# Finding the square that refutes an approximate density matrix: the π electrons of the molecule S=CS

The molecule CH₂S₂ (SMILES S=CS, with its heavy atoms numbered from the left). Bond lengths in Å: S1–C 1.62. We keep 4 electrons in 3 localized RHF/6-31G* orbitals, and freeze the other 36. Filled in the mean field: 1 = π(S1–C), 2 = p(S3). Empty: 3 = π*(S1–C).

H = Σ h_pq E_pq + ½ Σ (pq|rs) (E_pq E_rs − δ_qr E_ps), where E_pq = a†_p↑ a_q↑ + a†_p↓ a_q↓. It is defined by these rounded integrals, in units of 10 millihartree, with h_pq = h_qp and (pq|rs) = (qp|rs) = (rs|pq). Any others are zero.
h11 = −125, h22 = −129, h33 = −106, h12 = −8, h13 = 8, h23 = 2
(11|11) = 41, (11|22) = 22, (11|33) = 38, (22|22) = 44, (22|33) = 27, (33|33) = 44
(12|12) = 1, (13|13) = 11, (23|23) = 3
(11|13) = 1, (11|23) = −5, (22|12) = 1, (22|13) = −5, (22|23) = 5, (33|12) = 2, (33|13) = −7, (33|23) = −5
(12|13) = −3, (12|23) = −1, (13|23) = 1

Proved bounds are rounded outwards. Means, estimates and other approximate numbers below are rounded one at a time, so a list of them can miss its exact total in the last digit, and one that shows as zero may just be small.

Several common approximations to the lowest energy E of 4 electrons aren't the energy of any state, so they can fall below E. When one does, its one- and two-electron density matrices must give a negative mean to some operator that is really nonnegative. The aim is to find a simple one, a square |A|² = A†A, since the same squares are what a rigorous lower bound would need.

## A trial state

H is small enough to diagonalize numerically, so we use the ground state and its energy to choose a short trial state, allowing up to six configurations and 20 determinants in all. For an upper bound, mix these configurations, where |↑2↓⟩ means a†_1↑ a†_2↑ a†_2↓ a†_3↓ acting on the vacuum, and so on:
φ1 = |220⟩
φ2 = |022⟩
φ3 = |↑2↓⟩ − |↓2↑⟩
φ4 = |202⟩
The determinant |220⟩ has the energy −2·125 − 2·129 + 41 + 44 + 4·22 − 2·1 = −337. By the Slater–Condon rules, the lower triangle of ⟨φi|H + 337|φj⟩ is
φ1: 0
φ2: 11, 57
φ3: 0, −16, 70
φ4: 3, 1, 2, 90
Take ψ = 50 φ1 − 10 φ2 − 2 φ3 − φ4. Then ⟨ψ|H + 337|ψ⟩ = −5842 and ⟨ψ|ψ⟩ = 2609, so E ≤ −337 − 5842/2609 ≤ −339.23.

## Three approximations

For each excited configuration φk, let v be its matrix element with φ1, d its diagonal element in the matrix above, and s = ⟨φk|φk⟩. Second-order (Epstein–Nesbet) perturbation theory gives it the amplitude −v/d and lowers the energy by v²/d. Treating the excitations as independent solves each 2 × 2 problem with φ1 exactly, which lowers the energy by √((d/2s)² + v²/s) − d/2s. The coupled electron pair approximation CEPA(0) keeps the couplings between the excitations, and solves Σ_l K_kl t_l = −v_k, with K the excited configurations' block of the matrix above. Each excitation then lowers the energy by −v t. We confine all three methods to these configurations, which we picked from the single and double excitations of φ1 in the ground state.

| configuration | v | d | s | second order | independent | CEPA(0) t | −v t |
| --- | --- | --- | --- | --- | --- | --- | --- |
| φ2 | 11 | 57 | 1 | 2.12 | 2.05 | −0.205 | 2.26 |
| φ3 | 0 | 70 | 2 | 0.00 | 0.00 | −0.046 | 0.00 |
| φ4 | 3 | 90 | 1 | 0.10 | 0.10 | −0.030 | 0.09 |

The energies are about −339.22 from second-order perturbation theory, −339.15 from independent excitations and −339.35 from CEPA(0). Diagonalizing gives E ≈ −339.27 (computed, not proved), so one of them is too low. Consider CEPA(0).

## Its density matrices

The linear equations make ⟨u|H − E₁|u⟩ stationary, for u = φ1 + Σ t φ and E₁ the energy of φ1, and its value is then Σ v t. So the method's energy is Σ w ⟨u|H|u⟩ for these unnormalized vectors u and weights w, with the amplitudes rounded:
u1 = φ1 − 0.205 φ2 − 0.046 φ3 − 0.03 φ4, with w = 1
u2 = φ1, with w = −0.047157
The last weight makes Σ w ⟨u|u⟩ = 1. With these rounded amplitudes, taking the means of all one- and two-electron operators by the same rule gives the energy −339.35 and the occupations (1.912, 1.998, 0.090), after rounding. Only φ1 has a negative weight. So a square can be negative only if it is smaller on u1 than on φ1, for their lengths.

## The search

Let P_pp = a_p↓ a_p↑ and P_pq = a_q↓ a_p↑ + a_p↓ a_q↑ remove singlet pairs, let R_pq = (√2 a_q↑ a_p↑, a_q↓ a_p↑ + a_q↑ a_p↓, √2 a_q↓ a_p↓) remove a triplet pair, and let S_pq = ½ a_p† σ a_q, with σ the Pauli matrices. Write P12 for P_pq with p = 1 and q = 2, and so on, and sum a vector's square over its components. Squares of the P and R make up the D condition, those of their adjoints the Q condition, and those of the E and S the G condition. In each of the six types P, R, P†, R†, E and S, start from an operator A that annihilates φ1, and an operator B that takes φ1, or another configuration, to the same place as A takes an excited configuration. The mean of |A + cB|² is least at c = −⟨A†B⟩/⟨B†B⟩, where it is ⟨A†A⟩ − ⟨A†B⟩²/⟨B†B⟩. To find such pairs, compute these means for every A that annihilates φ1 and every B of its type that doesn't, apart from the E_pp and S_pp.

Of the 14 pairs with |⟨A†B⟩| > 0.02 and ⟨B†B⟩ > 0.1, the table has the eight with the largest ⟨A†B⟩²/⟨B†B⟩, taking at most two of each type.

| A | B | ⟨A†A⟩ | ⟨A†B⟩ | ⟨B†B⟩ | least mean |
| --- | --- | --- | --- | --- | --- |
| P13 | P11 | 0.0103 | −0.0920 | 0.9537 | 0.0014 |
| P33 | P11 | 0.04292 | −0.20500 | 0.95374 | −0.0011 |
| R23 | R12 | 0.2648 | 0.2194 | 5.7298 | 0.2564 |
| P11† | P33† | 0.0420 | −0.2050 | 0.9528 | −0.0021 |
| P13† | P33† | 0.0085 | 0.0920 | 0.9528 | −0.0004 |
| E12 | E32 | 0.0883 | 0.0731 | 1.9099 | 0.0855 |
| E13 | E31 | 0.0925 | −0.4100 | 1.9142 | 0.0047 |
| S13 | S31 | 0.06304 | 0.30750 | 1.42926 | −0.0031 |

An operator can take part in several excitations, and then it needs a partner for each. So in each type, take up to ten operators from the leading pairs, and try every set of two to four of them that has an A and a B and is connected by means above 0.02 in size. The best set is the one whose matrix of means ⟨X†Y⟩ has the lowest eigenvalue, after a penalty for each extra operator. Of the 23 sets tried, here is the best in each type, unless it has only two operators, with the lower triangle of its matrix of means.

For removing a singlet pair:
P33: 0.0429
P11: −0.2050, 0.9537
P22: −0.0300, 0.0061, 0.9991
Before rounding, its lowest eigenvalue is about −0.0019.

## A negative square

Among the best sets of each type, the most negative eigenvalue is about −0.0030, and comes from moving an electron with a spin matrix. Rounding its eigenvector gives the square
|S13 − 0.21 S31|²
Its matrix elements ⟨u|·|u⟩ in u1 and u2 are about 0.00004 and 0.06615. With their weights these add up to about −0.00308, and exact arithmetic confirms that the sum is negative. In ψ, which is a real state, the same square has the mean 0.00014.

## Result

So it is proved that no state, pure or mixed, has these density matrices: they break the G condition. The lowest eigenvalues of the whole D, Q and G matrices, in these operators, are about −0.0021, −0.0024 and −0.0044. Imposing all three conditions and minimizing gives a lower bound of about −339.27 (computed, not proved), which rules out the approximate energy too, by 0.08.

# The same method for the π electrons of the molecule S=CS with its C–S3 bond stretched to 1.95 Å

The molecule CH₂S₂ (SMILES S=CS, with its heavy atoms numbered from the left), with its C–S3 bond stretched from 1.73 to 1.95 Å. Bond lengths in Å: S1–C 1.62. We keep 4 electrons in 3 localized RHF/6-31G* orbitals, and freeze the other 36. Filled in the mean field: 1 = π(S1–C), 2 = p(S3). Empty: 3 = π*(S1–C).

H = Σ h_pq E_pq + ½ Σ (pq|rs) (E_pq E_rs − δ_qr E_ps), where E_pq = a†_p↑ a_q↑ + a†_p↓ a_q↓. It is defined by these rounded integrals, in units of 10 millihartree, with h_pq = h_qp and (pq|rs) = (qp|rs) = (rs|pq). Any others are zero.
h11 = −122, h22 = −124, h33 = −103, h12 = −5, h13 = 7, h23 = 1
(11|11) = 41, (11|22) = 20, (11|33) = 39, (22|22) = 45, (22|33) = 23, (33|33) = 45
(13|13) = 11, (23|23) = 2
(11|13) = 1, (11|23) = −4, (22|13) = −4, (22|23) = 5, (33|12) = 1, (33|13) = −6, (33|23) = −4
(12|13) = −2

Several common approximations to the lowest energy E of 4 electrons aren't the energy of any state, so they can fall below E.

## A trial state

H is small enough to diagonalize numerically, so we use the ground state and its energy to choose a short trial state, allowing up to six configurations and 20 determinants in all. For an upper bound, mix these configurations, where |↑2↓⟩ means a†_1↑ a†_2↑ a†_2↓ a†_3↓ acting on the vacuum, and so on:
φ1 = |220⟩
φ2 = |022⟩
φ3 = |↑2↓⟩ − |↓2↑⟩
φ4 = |202⟩
The determinant |220⟩ has the energy −2·122 − 2·124 + 41 + 45 + 4·20 = −326. By the Slater–Condon rules, the lower triangle of ⟨φi|H + 326|φj⟩ is
φ1: 0
φ2: 11, 50
φ3: 0, −14, 64
φ4: 2, 0, 0, 96
Take ψ = 50 φ1 − 11 φ2 − 2 φ3 − φ4. Then ⟨ψ|H + 326|ψ⟩ = −6514 and ⟨ψ|ψ⟩ = 2630, so E ≤ −326 − 6514/2630 ≤ −328.47.

## Three approximations

| configuration | v | d | s | second order | independent | CEPA(0) t | −v t |
| --- | --- | --- | --- | --- | --- | --- | --- |
| φ2 | 11 | 50 | 1 | 2.42 | 2.31 | −0.2344 | 2.58 |
| φ3 | 0 | 64 | 2 | 0.00 | 0.00 | −0.051 | 0.00 |
| φ4 | 2 | 96 | 1 | 0.04 | 0.04 | −0.021 | 0.04 |

The energies are about −328.46 from second-order perturbation theory, −328.35 from independent excitations and −328.62 from CEPA(0). Diagonalizing gives E ≈ −328.52 (computed, not proved), so one of them is too low. Consider CEPA(0).

## Its density matrices

The linear equations make ⟨u|H − E₁|u⟩ stationary, for u = φ1 + Σ t φ and E₁ the energy of φ1, and its value is then Σ v t. So the method's energy is Σ w ⟨u|H|u⟩ for these unnormalized vectors u and weights w, with the amplitudes rounded:
u1 = φ1 − 0.234 φ2 − 0.051 φ3 − 0.021 φ4, with w = 1
u2 = φ1, with w = −0.060399
With these rounded amplitudes, taking the means of all one- and two-electron operators by the same rule gives the energy −328.62 and the occupations (1.885, 1.999, 0.116), after rounding. Only φ1 has a negative weight. So a square can be negative only if it is smaller on u1 than on φ1, for their lengths.

## The search

Of the 14 pairs with |⟨A†B⟩| > 0.02 and ⟨B†B⟩ > 0.1, the table has the eight with the largest ⟨A†B⟩²/⟨B†B⟩, taking at most two of each type.

| A | B | ⟨A†A⟩ | ⟨A†B⟩ | ⟨B†B⟩ | least mean |
| --- | --- | --- | --- | --- | --- |
| P13 | P11 | 0.0113 | −0.1020 | 0.9400 | 0.0002 |
| P33 | P11 | 0.0552 | −0.2340 | 0.9400 | −0.0031 |
| R23 | R12 | 0.3441 | 0.2344 | 5.6532 | 0.3344 |
| P11† | P33† | 0.0548 | −0.2340 | 0.9396 | −0.0035 |
| P13† | P33† | 0.0104 | 0.1020 | 0.9396 | −0.0007 |
| E12 | E32 | 0.1147 | 0.0781 | 1.8844 | 0.1115 |
| E13 | E31 | 0.1199 | −0.4680 | 1.8896 | 0.0040 |
| S13 | S31 | 0.0821 | 0.3510 | 1.4094 | −0.0053 |

Of the 24 sets tried, the best in each type has only two operators.

## A negative square

Among the best sets of each type, the most negative eigenvalue is about −0.0050, and comes from moving an electron with a spin matrix. Rounding its eigenvector gives the square
|S13 − 0.25 S31|²
Its matrix elements ⟨u|·|u⟩ in u1 and u2 are about 0.00038 and 0.09375. With their weights these add up to about −0.00528, and exact arithmetic confirms that the sum is negative. In ψ, which is a real state, the same square has the mean 0.00128.

## Result

So it is proved that no state, pure or mixed, has these density matrices: they break the G condition. The lowest eigenvalues of the whole D, Q and G matrices, in these operators, are about −0.0037, −0.0039 and −0.0072. Imposing all three conditions and minimizing gives a lower bound of about −328.52 (computed, not proved), which rules out the approximate energy too, by 0.10.

# The same method for the π electrons of the molecule S=CS with its C–S3 bond stretched to 2.55 Å

The molecule CH₂S₂ (SMILES S=CS, with its heavy atoms numbered from the left), with its C–S3 bond stretched from 1.73 to 2.55 Å. Bond lengths in Å: S1–C 1.62. We keep 4 electrons in 3 localized RHF/6-31G* orbitals, and freeze the other 36. Filled in the mean field: 1 = π(S1–C), 2 = p(S3). Empty: 3 = π*(S1–C).

H = Σ h_pq E_pq + ½ Σ (pq|rs) (E_pq E_rs − δ_qr E_ps), where E_pq = a†_p↑ a_q↑ + a†_p↓ a_q↓. It is defined by these rounded integrals, in units of 10 millihartree, with h_pq = h_qp and (pq|rs) = (qp|rs) = (rs|pq). Any others are zero.
h11 = −117, h22 = −115, h33 = −97, h12 = −1, h13 = 5
(11|11) = 41, (11|22) = 16, (11|33) = 40, (22|22) = 46, (22|33) = 18, (33|33) = 46
(13|13) = 12
(11|13) = 1, (11|23) = −2, (22|13) = −3, (22|23) = 2, (33|13) = −7, (33|23) = −2
(12|13) = −1

Several common approximations to the lowest energy E of 4 electrons aren't the energy of any state, so they can fall below E.

## A trial state

H is small enough to diagonalize numerically, so we use the ground state and its energy to choose a short trial state, allowing up to six configurations and 20 determinants in all. For an upper bound, mix these configurations, where |↑2↓⟩ means a†_1↑ a†_2↑ a†_2↓ a†_3↓ acting on the vacuum, and so on:
φ1 = |220⟩
φ2 = |022⟩
φ3 = |↑2↓⟩ − |↓2↑⟩
φ4 = |2↑↓⟩ − |2↓↑⟩
The determinant |220⟩ has the energy −2·117 − 2·115 + 41 + 46 + 4·16 = −313. By the Slater–Condon rules, the lower triangle of ⟨φi|H + 313|φj⟩ is
φ1: 0
φ2: 12, 53
φ3: 0, −16, 70
φ4: −2, 2, 2, 52
Take ψ = 100 φ1 − 23 φ2 − 5 φ3 + 4 φ4. Then ⟨ψ|H + 313|ψ⟩ = −30309 and ⟨ψ|ψ⟩ = 10611, so E ≤ −313 − 30309/10611 ≤ −315.85.

## Three approximations

| configuration | v | d | s | second order | independent | CEPA(0) t | −v t |
| --- | --- | --- | --- | --- | --- | --- | --- |
| φ2 | 12 | 53 | 1 | 2.717 | 2.590 | −0.2457 | 2.948 |
| φ3 | 0 | 70 | 2 | 0.000 | 0.000 | −0.058 | 0.000 |
| φ4 | −2 | 52 | 2 | 0.077 | 0.077 | 0.050 | 0.100 |

The energies are about −315.79 from second-order perturbation theory, −315.67 from independent excitations and −316.05 from CEPA(0). Diagonalizing gives E ≈ −315.86 (computed, not proved), so one of them is too low. Consider CEPA(0).

## Its density matrices

The linear equations make ⟨u|H − E₁|u⟩ stationary, for u = φ1 + Σ t φ and E₁ the energy of φ1, and its value is then Σ v t. So the method's energy is Σ w ⟨u|H|u⟩ for these unnormalized vectors u and weights w, with the amplitudes rounded:
u1 = φ1 − 0.246 φ2 − 0.058 φ3 + 0.05 φ4, with w = 1
u2 = φ1, with w = −0.072244
With these rounded amplitudes, taking the means of all one- and two-electron operators by the same rule gives the energy −316.05 and the occupations (1.872, 1.995, 0.133), after rounding. Only φ1 has a negative weight. So a square can be negative only if it is smaller on u1 than on φ1, for their lengths.

## The search

Of the 18 pairs with |⟨A†B⟩| > 0.02 and ⟨B†B⟩ > 0.1, the table has the eight with the largest ⟨A†B⟩²/⟨B†B⟩, taking at most two of each type.

| A | B | ⟨A†A⟩ | ⟨A†B⟩ | ⟨B†B⟩ | least mean |
| --- | --- | --- | --- | --- | --- |
| P13 | P11 | 0.01846 | −0.11600 | 0.93276 | 0.0040 |
| P33 | P11 | 0.0605 | −0.2460 | 0.9328 | −0.0044 |
| R13 | R12 | 0.0150 | 0.3000 | 5.6017 | −0.0011 |
| R23 | R12 | 0.3833 | 0.2624 | 5.6017 | 0.3710 |
| P11† | P33† | 0.0605 | −0.2460 | 0.9278 | −0.0047 |
| P13† | P33† | 0.0135 | 0.1160 | 0.9278 | −0.0010 |
| E13 | E31 | 0.1345 | −0.4920 | 1.8740 | 0.0053 |
| S13 | S31 | 0.0908 | 0.3690 | 1.3954 | −0.0068 |

Of the 49 sets tried, here is the best in each type, unless it has only two operators, with the lower triangle of its matrix of means.

For moving an electron:
E13: 0.1345
E21: 0.0246, 0.0050
E31: −0.4920, −0.1000, 1.8740
Before rounding, its lowest eigenvalue is about −0.0008.

## A negative square

Among the best sets of each type, the most negative eigenvalue is about −0.0064, and comes from moving an electron with a spin matrix. Rounding its eigenvector gives the square
|S13 − 0.26 S31|²
Its matrix elements ⟨u|·|u⟩ in u1 and u2 are about 0.00055 and 0.10140. With their weights these add up to about −0.00678, and exact arithmetic confirms that the sum is negative. In ψ, which is a real state, the same square has the mean 0.00143.

## Result

So it is proved that no state, pure or mixed, has these density matrices: they break the G condition. The lowest eigenvalues of the whole D, Q and G matrices, in these operators, are about −0.0054, −0.0060 and −0.0101. Imposing all three conditions and minimizing gives a lower bound of about −315.86 (computed, not proved), which rules out the approximate energy too, by 0.19.

# The same method for one C–H σ bond and one C–O π bond of formyl fluoride

Formyl fluoride (CHFO, SMILES O=CF). Bond lengths in Å: O–C 1.17; C–H 1.10. We keep 4 electrons in 4 localized RHF/cc-pVDZ orbitals, and freeze the other 20. Filled in the mean field: 1 = σ(C–H), 2 = π(O–C). Empty: 3 = π*(O–C), 4 = σ*(C–H).

H = Σ h_pq E_pq + ½ Σ (pq|rs) (E_pq E_rs − δ_qr E_ps), where E_pq = a†_p↑ a_q↑ + a†_p↓ a_q↓. It is defined by these rounded integrals, in units of 10 millihartree, with h_pq = h_qp and (pq|rs) = (qp|rs) = (rs|pq). Any others are zero.
h11 = −223, h22 = −189, h33 = −158, h44 = −129, h14 = −17, h23 = 8
(11|11) = 72, (11|22) = 36, (11|33) = 46, (11|44) = 65, (22|22) = 61, (22|33) = 53, (22|44) = 36, (33|33) = 56, (33|44) = 44, (44|44) = 63
(12|12) = 1, (13|13) = 4, (14|14) = 15, (23|23) = 15, (24|24) = 1, (34|34) = 3
(11|14) = 3, (11|23) = −10, (22|14) = 7, (22|23) = 10, (33|14) = 11, (33|23) = −1, (44|23) = −8
(12|13) = −2, (12|24) = 1, (12|34) = −2, (13|24) = −1, (13|34) = 3, (14|23) = −3, (24|34) = −1

Several common approximations to the lowest energy E of 4 electrons aren't the energy of any state, so they can fall below E.

## A trial state

H is small enough to diagonalize numerically, so we use the ground state and its energy to choose a short trial state, allowing up to six configurations and 20 determinants in all. For an upper bound, mix these configurations, where |2↑↓0⟩ means a†_1↑ a†_1↓ a†_2↑ a†_3↓ acting on the vacuum, and so on:
φ1 = |2200⟩
φ2 = |2020⟩
φ3 = |0202⟩
φ4 = |↑↑↓↓⟩ − 2|↑↓↑↓⟩ + |↑↓↓↑⟩ + |↓↑↑↓⟩ − 2|↓↑↓↑⟩ + |↓↓↑↑⟩
φ5 = |2↑↓0⟩ − |2↓↑0⟩
φ6 = |0220⟩
The determinant |2200⟩ has the energy −2·223 − 2·189 + 72 + 61 + 4·36 − 2·1 = −549. By the Slater–Condon rules, the lower triangle of ⟨φi|H + 549|φj⟩ is
φ1: 0
φ2: 15, 91
φ3: 15, 0, 179
φ4: −18, −6, −6, 1704
φ5: 0, −22, 0, 18, 110
φ6: 4, 1, 3, 12, 4, 154
Take ψ = 100 φ1 − 16 φ2 − 8 φ3 + φ4 − 3 φ5 − 2 φ6. Then ⟨ψ|H + 549|ψ⟩ = −40910 and ⟨ψ|ψ⟩ = 10354, so E ≤ −549 − 40910/10354 ≤ −552.95.

## Three approximations

| configuration | v | d | s | second order | independent | CEPA(0) t | −v t |
| --- | --- | --- | --- | --- | --- | --- | --- |
| φ2 | 15 | 91 | 1 | 2.47 | 2.41 | −0.1724 | 2.59 |
| φ3 | 15 | 179 | 1 | 1.26 | 1.25 | −0.083 | 1.25 |
| φ4 | −18 | 1704 | 12 | 0.19 | 0.19 | 0.010 | 0.18 |
| φ5 | 0 | 110 | 2 | 0.00 | 0.00 | −0.035 | 0.00 |
| φ6 | 4 | 154 | 1 | 0.10 | 0.10 | −0.023 | 0.09 |

The energies are about −553.02 from second-order perturbation theory, −552.95 from independent excitations and −553.11 from CEPA(0). Diagonalizing gives E ≈ −553.04 (computed, not proved), so one of them is too low. Consider CEPA(0).

## Its density matrices

The linear equations make ⟨u|H − E₁|u⟩ stationary, for u = φ1 + Σ t φ and E₁ the energy of φ1, and its value is then Σ v t. So the method's energy is Σ w ⟨u|H|u⟩ for these unnormalized vectors u and weights w, with the amplitudes rounded:
u1 = φ1 − 0.172 φ2 − 0.083 φ3 + 0.01 φ4 − 0.035 φ5 − 0.023 φ6, with w = 1
u2 = φ1, with w = −0.040652
With these rounded amplitudes, taking the means of all one- and two-electron operators by the same rule gives the energy −553.11 and the occupations (1.984, 1.937, 0.064, 0.015), after rounding. Only φ1 has a negative weight. So a square can be negative only if it is smaller on u1 than on φ1, for their lengths.

## The search

Of the 30 pairs with |⟨A†B⟩| > 0.02 and ⟨B†B⟩ > 0.1, the table has the eight with the largest ⟨A†B⟩²/⟨B†B⟩, taking at most two of each type.

| A | B | ⟨A†A⟩ | ⟨A†B⟩ | ⟨B†B⟩ | least mean |
| --- | --- | --- | --- | --- | --- |
| P33 | P22 | 0.0301 | −0.1720 | 0.9668 | −0.0005 |
| P44 | P11 | 0.00689 | −0.08300 | 0.99138 | −0.0001 |
| P11† | P44† | 0.0074 | −0.0830 | 0.9919 | 0.0005 |
| P22† | P33† | 0.0296 | −0.1720 | 0.9662 | −0.0010 |
| E14 | E41 | 0.0156 | −0.1660 | 1.9846 | 0.0017 |
| E23 | E32 | 0.06587 | −0.34400 | 1.93917 | 0.0048 |
| S14 | S41 | 0.0105 | 0.1245 | 1.4872 | 0.0001 |
| S23 | S32 | 0.0445 | 0.2580 | 1.4495 | −0.0014 |

Of the 61 sets tried, here is the best in each type, unless it has only two operators, with the lower triangle of its matrix of means.

For removing a singlet pair:
P33: 0.0301
P11: −0.0230, 0.9914
P22: −0.1720, 0.0040, 0.9668
Before rounding, its lowest eigenvalue is about −0.0010.

For moving an electron:
E14: 0.0156
E32: 0.0600, 1.9392
E41: −0.1660, −0.0153, 1.9846
Before rounding, its lowest eigenvalue is about −0.0001.

## A negative square

Among the best sets of each type, the most negative eigenvalue is about −0.0014, and comes from moving an electron with a spin matrix. Rounding its eigenvector gives the square
|S23 − 0.18 S32|²
Its matrix elements ⟨u|·|u⟩ in u1 and u2 are about 0.00059 and 0.04860. With their weights these add up to about −0.00139, and exact arithmetic confirms that the sum is negative. In ψ, which is a real state, the same square has the mean 0.00103.

## Result

So it is proved that no state, pure or mixed, has these density matrices: they break the G condition. The lowest eigenvalues of the whole D, Q and G matrices, in these operators, are about −0.0010, −0.0011 and −0.0020. Imposing all three conditions and minimizing gives a lower bound of about −553.22 (computed, not proved), which is 0.11 below the approximate energy. So these squares rule out the method's density matrices, but this bound doesn't rule out its energy.

# The same method for 10 electrons in 6 orbitals of nitrosyl chloride with its N–Cl bond stretched to 2.80 Å

Nitrosyl chloride (ClNO, SMILES O=NCl), with its N–Cl bond stretched from 1.79 to 2.80 Å. It lies in the xy plane. Bond lengths in Å: O–N 1.16. We keep 10 electrons in 6 localized RHF/cc-pVDZ orbitals, and freeze the other 22. Filled in the mean field: 1 = s(Cl), 2 = π(O–N), 3 = p(Cl), 4 = pz(Cl), 5 = σ(N–Cl). Empty: 6 = σ*(O–N–Cl). Only the repulsion integrals that round to at least 20 millihartree in size are kept, and the mean field of the others is included in h.

H = Σ h_pq E_pq + ½ Σ (pq|rs) (E_pq E_rs − δ_qr E_ps), where E_pq = a†_p↑ a_q↑ + a†_p↓ a_q↓. It is defined by these rounded integrals, in units of 10 millihartree, with h_pq = h_qp and (pq|rs) = (qp|rs) = (rs|pq). Any others are zero.
h11 = −452, h22 = −292, h33 = −382, h44 = −381, h55 = −359, h66 = −288, h15 = −13, h25 = −5, h26 = 13, h56 = 52
(11|11) = 58, (11|22) = 16, (11|33) = 52, (11|44) = 52, (11|55) = 43, (11|66) = 26, (22|22) = 66, (22|33) = 16, (22|44) = 16, (22|55) = 25, (22|66) = 47, (33|33) = 52, (33|44) = 46, (33|55) = 39, (33|66) = 24, (44|44) = 52, (44|55) = 39, (44|66) = 24, (55|55) = 42, (55|66) = 33, (66|66) = 49
(13|13) = 11, (14|14) = 11, (15|15) = 8, (16|16) = 3, (25|25) = 2, (26|26) = 13, (34|34) = 3, (35|35) = 2, (45|45) = 2, (56|56) = 12
(11|25) = 3, (11|26) = −3, (11|56) = −14, (22|15) = 2, (22|26) = 12, (22|56) = 13, (33|25) = 2, (33|26) = −3, (33|56) = −11, (44|25) = 2, (44|26) = −3, (44|56) = −11, (55|15) = 3, (55|26) = −5, (55|56) = −6, (66|15) = 2, (66|16) = −2, (66|25) = −4, (66|26) = −3, (66|56) = 11
(15|16) = −5, (25|26) = 4, (25|56) = −4

Several common approximations to the lowest energy E of 10 electrons aren't the energy of any state, so they can fall below E.

## A trial state

H is small enough to diagonalize numerically, so we use the ground state and its energy to choose a short trial state, allowing up to six configurations and 20 determinants in all. For an upper bound, mix these configurations, where |2222↑↓⟩ means a†_1↑ a†_1↓ a†_2↑ a†_2↓ a†_3↑ a†_3↓ a†_4↑ a†_4↓ a†_5↑ a†_6↓ acting on the vacuum, and so on:
φ1 = |222220⟩
φ2 = |222202⟩
φ3 = |2222↑↓⟩ − |2222↓↑⟩
φ4 = |202222⟩
φ5 = |2↑22↓2⟩ − |2↓22↑2⟩
φ6 = |↑222↓2⟩ − |↓222↑2⟩
The determinant |222220⟩ has the energy −2·452 − 2·292 − 2·382 − 2·381 − 2·359 + 58 + 66 + 52 + 52 + 42 + 4·16 + 4·52 + 4·52 + 4·43 + 4·16 + 4·16 + 4·25 + 4·46 + 4·39 + 4·39 − 2·11 − 2·11 − 2·8 − 2·2 − 2·3 − 2·2 − 2·2 = −2164. By the Slater–Condon rules, the lower triangle of ⟨φi|H + 2164|φj⟩ is
φ1: 0
φ2: 12, 45
φ3: 2, 36, 44
φ4: 13, 2, −8, 101
φ5: 0, 2, −14, 2, 92
φ6: 0, −10, 4, 0, 0, 236
Take ψ = 50 φ1 − 20 φ2 + 11 φ3 − 5 φ4 + 2 φ5 − φ6. Then ⟨ψ|H + 2164|ψ⟩ = −17711 and ⟨ψ|ψ⟩ = 3177, so E ≤ −2164 − 17711/3177 ≤ −2169.57.

## Three approximations

| configuration | v | d | s | second order | independent | CEPA(0) t | −v t |
| --- | --- | --- | --- | --- | --- | --- | --- |
| φ2 | 12 | 45 | 1 | 3.20 | 3.00 | −0.761 | 9.13 |
| φ3 | 2 | 44 | 2 | 0.09 | 0.09 | 0.603 | −1.21 |
| φ4 | 13 | 101 | 1 | 1.67 | 1.65 | −0.068 | 0.88 |
| φ5 | 0 | 92 | 2 | 0.00 | 0.00 | 0.110 | 0.00 |
| φ6 | 0 | 236 | 2 | 0.00 | 0.00 | −0.042 | 0.00 |

The energies are about −2168.96 from second-order perturbation theory, −2168.74 from independent excitations and −2172.80 from CEPA(0). Diagonalizing gives E ≈ −2169.67 (computed, not proved), so one of them is too low. Consider CEPA(0).

## Its density matrices

The linear equations make ⟨u|H − E₁|u⟩ stationary, for u = φ1 + Σ t φ and E₁ the energy of φ1, and its value is then Σ v t. So the method's energy is Σ w ⟨u|H|u⟩ for these unnormalized vectors u and weights w, with the amplitudes rounded:
u1 = φ1 − 0.761 φ2 + 0.603 φ3 − 0.068 φ4 + 0.11 φ5 − 0.042 φ6, with w = 1
u2 = φ1, with w = −1.338691
With these rounded amplitudes, taking the means of all one- and two-electron operators by the same rule gives the energy −2172.80 and the occupations (1.996, 1.967, 2.000, 2.000, 0.087, 1.950), after rounding. Only φ1 has a negative weight. So a square can be negative only if it is smaller on u1 than on φ1, for their lengths.

## The search

Of the 30 pairs with |⟨A†B⟩| > 0.02 and ⟨B†B⟩ > 0.1, the table has the six with the largest ⟨A†B⟩²/⟨B†B⟩, taking at most two of each type.

| A | B | ⟨A†A⟩ | ⟨A†B⟩ | ⟨B†B⟩ | least mean |
| --- | --- | --- | --- | --- | --- |
| P26 | P25 | 1.91672 | 0.28823 | 0.10176 | 1.1003 |
| P66 | P25 | 0.611473 | −0.220000 | 0.101764 | 0.1359 |
| R16 | R15 | 5.83991 | 0.86470 | 0.24985 | 2.8473 |
| R26 | R25 | 5.75015 | 0.86470 | 0.16009 | 1.0796 |
| E25 | E65 | 0.05765 | 0.26532 | 0.77705 | −0.0329 |
| E56 | E65 | 2.64041 | −1.52200 | 0.77705 | −0.3407 |

Of the 130 sets tried, here is the best in each type, unless it has only two operators, with the lower triangle of its matrix of means.

For removing a singlet pair:
P66: 0.6115
P56: −0.9178, 1.4914
P22: −0.0680, 0.0820, 0.9712
P25: −0.2200, 0.1327, −0.1674, 0.1018
Before rounding, its lowest eigenvalue is about −0.0780.

For removing a triplet pair:
R26: 5.7501
R56: −0.5471, 0.1109
R25: 0.8647, 0.3980, 0.1601
Before rounding, its lowest eigenvalue is about −0.4240.

For moving an electron:
E25: 0.0576
E56: 0.0000, 2.6404
E65: 0.2653, −1.5220, 0.7771
Before rounding, its lowest eigenvalue is about −0.2516.

## A negative square

Among the best sets of each type, the most negative eigenvalue is about −0.4240, and comes from removing a triplet pair. Rounding its eigenvector gives the square
|−0.23 R26 − 0.98 R56 + R25|²
Its matrix elements ⟨u|·|u⟩ in u1 and u2 are about 7.178502 and 6.000000. With their weights these add up to about −0.85364, and exact arithmetic confirms that the sum is negative. In ψ, which is a real state, the same square has the mean 4.64822.

## Result

So it is proved that no state, pure or mixed, has these density matrices: they break the D condition. The lowest eigenvalues of the whole D, Q and G matrices, in these operators, are about −1.0113, −1.0127 and −3.1417. Imposing all three conditions and minimizing gives a lower bound of about −2169.67 (computed, not proved), which rules out the approximate energy too, by 3.13.